Anisotropic three-photon Rabi model with a Kerr term: bounds on ⟨σz⟩

A doublet (σz = ±1, σ₊ = σ₋† = |↑⟩⟨↓|) couples to an untruncated oscillator a. In units of a's quantum,
H = a†a + 0.25σz + 0.1a†²a² + 0.05(a³σ₊ + a†³σ₋) + 0.3(a†³σ₊ + a³σ₋).
Enclose ⟨σz⟩ in the lowest of the states that H connects to |1,↓⟩ (one quantum).

Bounds are rounded outwards (lower ones down, upper ones up), and pivots are rounded down. Widths come from the printed numbers.

a³σ₊ annihilates |1,↓⟩, and a†³σ₊ and a†³σ₋ alternately generate |1,↓⟩, |4,↑⟩, |7,↓⟩, |10,↑⟩, |13,↓⟩, …. In this chain d(n) = ⟨n|H|n⟩ and β(n) = ⟨n−1|H|n⟩², counting sites from 0.
|6j+1,↓⟩: d(2j) = (6j+1) − 0.25 + 0.1(6j+1)(6j) = 3.6j² + 6.6j + 0.75, β(2j) = 0.0025(6j+1)(6j)(6j−1).
|6j+4,↑⟩: d(2j+1) = (6j+4) + 0.25 + 0.1(6j+4)(6j+3) = 3.6j² + 10.2j + 5.45, β(2j+1) = 0.09(6j+4)(6j+3)(6j+2).
Thus d = 0.75, 5.45, 10.95, 19.25, 28.35, 40.25, 52.95, 68.45, … and β = 0, 2.16, 0.525, 64.8, 4.29, 302.4, 14.535, 831.6, ….

The lowest state is a trial state for H + εσz, whose lowest level therefore obeys E(ε) ≤ E(0) + ε⟨σz⟩. So E(0) is needed from above, and E(±ε) from below. The state ψ = (200, −58, 6, −2) has Σψ² = 43404 and Σdψ² = 30000 + 18333.8 + 394.2 + 77 = 48805, and the links subtract 2(11600√2.16 + 348√0.525 + 12√64.8) ≥ 34794.3, so ⟨H⟩ ≤ (48805 − 34794.3)/43404 ≤ 0.3228. Its own value of σz, (−40000 + 3364 − 36 + 4)/43404 ≈ −0.845, is no bound.

For ε = 0.05, d(2j) = 3.6j² + 6.6j + 0.7 and d(2j+1) = 3.6j² + 10.2j + 5.5. For any weight q > 0, a link can lower the energy by at most qψ(n)² + (β/q)ψ(n−1)², by a completed square. So H ≥ diag R, with R(n) = d(n) − q(n) − β(n+1)/q(n+1) and q(0) = 0. The weights q(2j) = 0.08(6j+1)(6j) and q(2j+1) = 0.1(6j+4)(6j+3) give
R(2j) = 3.6j² + 6.6j + 0.7 − 0.08(6j+1)(6j) − 0.9(6j+2) = 0.72j² + 0.72j − 1.1,
R(2j+1) = 3.6j² + 10.2j + 5.5 − 0.1(6j+4)(6j+3) − 0.03125(6j+5) = 5.8125j + 4.14375.
Beyond site 3, R(n) ≥ R(4) = 3.22 ≥ x = 0.2801, so there the pivots of H − x, eliminated inwards by p(n) = d(n) − x − β(n+1)/p(n+1), are at least q(n). From q(4) = 12.48, rounding down:
p(3): 19.0199 − 4.29/12.48 → 18.6761
p(2): 10.6199 − 64.8/18.6761 → 7.1502
p(1): 5.2199 − 0.525/7.1502 → 5.1464
p(0): 0.4199 − 2.16/5.1464 → 0.0001
All are positive, so E(0.05) ≥ 0.2801.

For ε = −0.05, d(2j) = 3.6j² + 6.6j + 0.8 and d(2j+1) = 3.6j² + 10.2j + 5.4. The same q gives R(2j) = 0.72j² + 0.72j − 1 and R(2j+1) = 5.8125j + 4.04375. Beyond site 3, R(n) ≥ R(4) = 3.32 ≥ x = 0.3645, and from q(4) = 12.48:
p(3): 18.8355 − 4.29/12.48 → 18.4917
p(2): 10.6355 − 64.8/18.4917 → 7.1312
p(1): 5.0355 − 0.525/7.1312 → 4.9618
p(0): 0.4355 − 2.16/4.9618 → 0.0001
So E(−0.05) ≥ 0.3645.

Hence ⟨σz⟩ ≥ (0.2801 − 0.3228)/0.05 = −0.854 and ⟨σz⟩ ≤ (0.3228 − 0.3645)/0.05 = −0.834. With more digits in the energies:
last site kept | ε | lower | upper | width/range of σz
1 | ±0.1 | −0.97 | −0.71 | 0.13
1 | ±0.01 | −2.07 | 0.39 | 1.2
1 | ±0.001 | −13.1 | 11.4 | 12
3 | ±0.1 | −0.850 | −0.837 | 0.0065
3 | ±0.01 | −0.850 | −0.838 | 0.0060
3 | ±0.001 | −0.90 | −0.79 | 0.055
7 | ±0.1 | −0.850 | −0.838 | 0.0060
7 | ±0.01 | −0.8445 | −0.8433 | 6.0e-4
7 | ±0.001 | −0.84398 | −0.84386 | 6.0e-5

The curvature −E″(0) ≈ 0.11 adds about 0.11|ε| to the width at small ε, while errors in the energies are divided by |ε|. From the row with last site 7 and ε = ±0.001, −0.84398 ≤ ⟨σz⟩ ≤ −0.84386.